An undecomino in the magnetic field B = 2

· ■ · ·
■ ■ ■ ·
■ ■ ■ ■
■ ■ ■ ·

These unit squares have the origin at the picture's lower left corner. Bound the lowest eigenvalue λ₁ of the continuum (−i∇ − A)², with curl A = B and hard walls.

Bounds, including that on |A|, are rounded outwards (lower ones down, upper ones up). Percentages come from the printed bounds.

The flux is 2×11/2π = 3.50 quanta. Take A = B(−0.5y + 0.8, 0.5x − 0.8).

hull corner | A/B | squared
(0, 0) | (0.8, −0.8) | 1.28
(3, 0) | (0.8, 0.7) | 1.13
(4, 1) | (0.3, 1.2) | 1.53
(4, 2) | (−0.2, 1.2) | 1.48
(2, 4) | (−1.2, 0.2) | 1.48
(1, 4) | (−1.2, −0.3) | 1.53
(0, 3) | (−0.7, −0.8) | 1.13

So |A| ≤ 1.24B, and by the triangle inequality no √λₙ moves faster than 1.24 per unit of B. If the bound so carried for level n exceeds Ritz value n − 1, Lehmann–Goerisch restores tight lower bounds below n. Each step thus spends at least one level. At B = 0, where Lehmann–Goerisch starts the chain from Liu's bound on a higher level, 2.0320 ≤ λ₁ ≤ 2.0322. Each row carries one bound to the next field, checks it against the Ritz value below it, and encloses λ₁ there.

at the old B | new B | carried bound | Ritz | λ₁
λ₂₅ ≥ 37.56 | 0.2 | (√37.56 − 0.248)² ≥ 34.58 | λ₂₄ ≤ 34.14 | 2.038 to 2.039
λ₂₃ ≥ 33.46 | 0.26 | (√33.46 − 0.0744)² ≥ 32.60 | λ₂₂ ≤ 32.16 | 2.042 to 2.043
λ₂₀ ≥ 30.95 | 0.44 | (√30.95 − 0.2232)² ≥ 28.51 | λ₁₉ ≤ 28.27 | 2.061 to 2.063
λ₁₉ ≥ 28.01 | 0.46 | (√28.01 − 0.0248)² ≥ 27.74 | λ₁₈ ≤ 27.18 | 2.064 to 2.065
λ₁₈ ≥ 27.00 | 0.52 | (√27.00 − 0.0744)² ≥ 26.23 | λ₁₇ ≤ 26.00 | 2.073 to 2.074
λ₁₇ ≥ 25.73 | 0.64 | (√25.73 − 0.1488)² ≥ 24.24 | λ₁₆ ≤ 24.03 | 2.095 to 2.096
λ₁₆ ≥ 23.85 | 0.7 | (√23.85 − 0.0744)² ≥ 23.12 | λ₁₅ ≤ 22.75 | 2.107 to 2.108
λ₁₅ ≥ 22.64 | 0.78 | (√22.64 − 0.0992)² ≥ 21.70 | λ₁₄ ≤ 21.60 | 2.125 to 2.126
λ₁₄ ≥ 21.45 | 0.94 | (√21.45 − 0.1984)² ≥ 19.65 | λ₁₃ ≤ 19.35 | 2.167 to 2.168
λ₁₂ ≥ 19.24 | 1.06 | (√19.24 − 0.1488)² ≥ 17.95 | λ₁₁ ≤ 17.87 | 2.203 to 2.204
λ₁₁ ≥ 17.74 | 1.26 | (√17.74 − 0.248)² ≥ 15.71 | λ₁₀ ≤ 15.57 | 2.273 to 2.274
λ₉ ≥ 15.18 | 1.44 | (√15.18 − 0.2232)² ≥ 13.49 | λ₈ ≤ 13.35 | 2.345 to 2.346
λ₈ ≥ 13.27 | 1.54 | (√13.27 − 0.124)² ≥ 12.38 | λ₇ ≤ 12.27 | 2.389 to 2.390
λ₇ ≥ 12.16 | 1.66 | (√12.16 − 0.1488)² ≥ 11.14 | λ₆ ≤ 11.01 | 2.445 to 2.446
λ₆ ≥ 10.96 | 1.84 | (√10.96 − 0.2232)² ≥ 9.531 | λ₅ ≤ 9.303 | 2.536 to 2.537
λ₅ ≥ 9.252 | 2 | (√9.252 − 0.1984)² ≥ 8.084 | λ₄ ≤ 7.971 | 2.62415 to 2.62434

After 16 steps with 1671 quintic functions (7.5 s), 2.62415 ≤ λ₁ ≤ 2.62434, a width of 0.032% of the magnetic shift, which is about 2.62434 − 2.0320 = 0.59234. Also 4.055 ≤ λ₂ ≤ 4.057 and 6.243 ≤ λ₃ ≤ 6.247. The Landau bound λ₁ ≥ B reaches 76% of λ₁, and the diamagnetic bound, which is the field-free 2.0320, reaches 77%. Uncertified, the field-free state has the position covariance C ≈ [0.318, −0.003; −0.003, 0.318], so its shift B² det C/tr C ≈ 0.636 in the best linear gauge is 1.07 times the true one.